Temple and Schur bounds for Cr₄ as a square with coupled diagonals

All 4 sites are Cr³⁺ (s = 3/2). H = Σ J Sᵢ·Sⱼ over 6 bonds (model values, cm⁻¹):
J = 16 on 1–4, 2–3, 3–4
J = 11 on 1–2
J = 10 on 1–3, 2–4
Bound E(S), the lowest energy of total spin S, and find the ground state's spin.

Bounds are rounded outwards (lower ones down, upper ones up), and the squared elements w and the terms of Schur's sum are rounded up. Errors and differences come from the printed numbers.

With S(…) summing spins, H is H₀ = 10 S₁·S₃ + 10 S₂·S₄ + 16 S(1,3)·S(2,4) plus V = −5 S₁·S₂. If S(1,3) and S(2,4) have spins a and b, H₀ has Kambe's levels ε = −3 a(a+1) − 3 b(b+1) + 8 S(S+1) − 75. Also −5 S₁·S₂ ≥ −5×(3/2)×(3/2) = −11.25.

By Weyl, a sector's nth level is at least its nth ε − 11.25; ρ is this bound for n = 2. Its first Kambe state has ⟨H⟩ = η ≥ E, where each bond of V adds J × projection factors × the dot product of the groups it joins. V's squared elements w to other states follow from 6j symbols, and only nonzero ones are listed. Temple gives E ≥ η − Σw/(ρ − η) if η < ρ. The Schur complement gives E ≥ L if L < ρ and Σ w/(ε − 11.25 − L) ≤ η − L.

S = 0, 4 multiplets: (a, b) = (3, 3) at ε = −147, (2, 2) at −111, (1, 1) at −87, (0, 0) at −75.
  η = −147 − 5×(1/2)×(1/2)×(−12) = −132, and ρ = −122.25.
  To (2, 2) at −111: w = 5²×63/80 < 19.688
  Temple: E ≥ −132 − 19.688/9.75 ≥ −134.020.
  Schur: L = −133.717 works, as 19.688/11.467 ≤ 1.71693 ≤ 1.717.

S = 1, 9 multiplets: (a, b) = (3, 3) at ε = −131, (2, 3) at −113, (3, 2) at −113, (2, 2) at −95, …
  η = −131 − 5×(1/2)×(1/2)×(−11) = −117.25, and ρ = −124.25.
  To (2, 3) at −113: w = 5²×1/4 = 6.25
  To (3, 2) at −113: w = 5²×1/4 = 6.25
  To (2, 2) at −95: w = 5²×7/10 = 17.5
  Temple fails, as η ≥ ρ.
  Schur: L = −125.868 works, as 6.25/1.618 + 6.25/1.618 + 17.5/19.618 ≤ 3.8628 + 3.8628 + 0.8921 = 8.6177 ≤ 8.618.

Diagonalization certifies −132.70550 ≤ E(0) ≤ −132.70549. Errors from that upper end, relative to η − E ≈ −132 + 132.70549 = 0.70549, with Schur and Ritz keeping the lowest Kambe states exactly:
  Weyl: ≥ −158.25 (3621%)
  Temple: ≥ −134.020 (186%)
  1 state: ≥ −133.717 (143%), ≤ −132 (100%)
  2 states: ≥ −132.717 (1.6%), ≤ −132.674 (4.5%)
  3 states: ≥ −132.70584 (0.050%), ≤ −132.7041 (0.20%)
Second-order perturbation theory, −132 − 19.688/36 ≈ −132.547, is too high by 22% of η − E.

For other spins Weyl gives E(2) ≥ −110.25 from (3, 3), E(3) ≥ −62.25 from (3, 3), E(4) ≥ 1.75 from (3, 3), and no less for the rest. So S = 0 is lowest, by between −125.868 + 132.70549 = 6.83749 and −117.25 + 132.7055 = 15.4555 cm⁻¹.